Bounds on the charge gap of bicyclo[3.1.0]hexatriene in the Pariser–Parr–Pople model

The molecule is C₆H₄, with the SMILES C1=CC2=CC2=C1. Its six carbons, numbered in that order, have one π orbital each, and the seven bonds are 1–2–3–4–5–6, 1–6 and 3–5. The Hamiltonian is H = −Σ tᵢⱼhᵢⱼ + U Σ nᵢ↑nᵢ↓ + Σ Vᵢⱼ(nᵢ − 1)(nⱼ − 1), where hᵢⱼ = Σσ (c†ᵢσ cⱼσ + h.c.) hops along a bond. The hopping tᵢⱼ is 2.2 eV on 3–5, and 2.4 eV on the other bonds, with U = 8 eV. The geometry is idealized as flat, with bonds of 1.4 Å and regular rings. The last sum has each pair of atoms once. At r Å apart, Vᵢⱼ is the screened form U/(2√(1 + 0.6117r²)) rounded to 0.01 eV, which at the shortest distances gives 2.70 eV at 1.40 Å, 1.97 eV at 2.265 Å and 1.67 eV at 2.78 Å.

E(N) is the lowest energy of this finite lattice model with N π electrons and any spin. We bound Δ = E(7) + E(5) − 2E(6), the model's ionization energy less its electron affinity.

Bounds are rounded outwards (lower ones down, upper ones up). Differences and percentages come from the printed numbers.

The Hückel levels are −5.7452, −2.7103, −1.5401, 2.0051, 3.7401 and 4.2504 eV, so six free electrons close a shell below a gap of 3.5452 eV. Atom by atom, the frontier orbitals are (0, 0.60, 0.38, 0, −0.38, −0.60) at −1.5401 eV and (0.46, −0.19, −0.30, 0.72, −0.30, −0.19) at 2.0051 eV. The interaction alone is least for occupations such as 111110, 111111 and 211111, with 5, 6 and 7 electrons.

energy | N = 5 | N = 6 | N = 7 | second difference
free electrons | −18.4511 | −19.9912 | −17.9861 | 3.5452
least interaction energy | 0 | 0 | 8 | 8
best determinant found (upper bounds) | −13.420 | −11.668 | −5.088 | 4.828
Lanczos vector (upper bounds) | −14.258 | −12.799 | −5.902 | 5.438

The Lanczos vectors have spins 1/2, 0 and 1/2. To prove Δ > 0, lower bounds on E(5) and E(7) must add up to more than 2×(−12.799) = −25.598 eV. For each N we minimize ⟨H⟩ over moments for which ⟨A†B⟩ is a positive semidefinite matrix and ⟨A†(Σnᵢ − N)⟩ = 0, averaging over the symmetry (2↔6, 3↔5), and verify the dual solution in interval arithmetic. For N = 5 and 7 every multiplet has a member with total Sᶻ = ½, so that is fixed too. Rung 0 draws A and B from 1, cᵢσ, nᵢ, nᵢ↑nᵢ↓, cᵢ↑cᵢ↓ and the spins Sᵢ, and each later rung adds a family, all together with adjoints, spin-rotated images and i ↔ j.

rung | added | most moments | seconds | E(5) ≥ | E(6) ≥ | E(7) ≥ | Δ ≥ | Δ ≤
0 | – | 123 | 0.2 | −18.773 | −19.425 | −10.317 | −3.492 | 18.690
1 | nᵢ↓cᵢ↑ on the 6 atoms | 173 | 0.2 | −15.504 | −14.094 | −7.107 | 2.987 | 8.028
2 | c†c and cc on all 15 pairs (the D, Q and G conditions) | 623 | 3.7 | −14.372 | −13.018 | −6.030 | 5.196 | 5.876
3 | Sᶻᵢcⱼ↑ + S⁻ᵢcⱼ↓ on the 7 bonds | 754 | 5.1 | −14.357 | −12.961 | −6.013 | 5.228 | 5.762
4 | nᵢcⱼ↑ on the 7 bonds | 990 | 7.2 | −14.335 | −12.931 | −5.989 | 5.274 | 5.702
5 | c†ⱼ↓cᵢ↑cᵢ↓ on the 7 bonds | 1308 | 14 | −14.309 | −12.880 | −5.954 | 5.335 | 5.600
6 | Sᶻᵢcₖ↑ + S⁻ᵢcₖ↓ on the 7 pairs i, k two bonds apart | 1711 | 31 | −14.293 | −12.841 | −5.939 | 5.366 | 5.522

Rung 1 is the first to prove Δ > 0. By the last, six electrons are favoured over both 5 and 7 for every chemical potential between −12.799 + 14.293 = 1.494 and −5.939 + 12.799 = 6.860 eV. From rung 2 on, the interaction provably widens the free gap of 3.5452 eV. Rung 2 shows that the determinants' 4.828 eV is too low. The last brackets on the three energies are 0.035, 0.042 and 0.037 eV wide, which makes that on Δ 0.156 eV wide, or 2.9% of the trial states' |Δ|.

Rung 6 gives these bounds when it is told less about the sector.

rung 6 with | E(5) ≥ | E(6) ≥ | E(7) ≥ | Δ ≥ | Δ ≤
no condition on Sᶻ | −14.335 | −12.841 | −5.972 | 5.291 | 5.522
only ⟨Σnᵢ⟩ = N | −14.336 | −12.841 | −5.973 | 5.289 | 5.522

These are some of the last rung's uncertified moments, with the symmetry-averaged trial states' in brackets.

moment | N = 5 | N = 6 | N = 7
⟨n₁⟩ | 0.945 (0.948) | 1.002 (1.002) | 1.187 (1.187)
⟨n₂⟩ | 0.873 (0.875) | 1.103 (1.105) | 1.190 (1.190)
⟨n₃⟩ | 0.778 (0.776) | 0.969 (0.969) | 1.104 (1.104)
⟨n₄⟩ | 0.752 (0.750) | 0.854 (0.851) | 1.224 (1.225)
Σ⟨nᵢ↑nᵢ↓⟩ | 0.605 (0.618) | 1.065 (1.083) | 1.602 (1.617)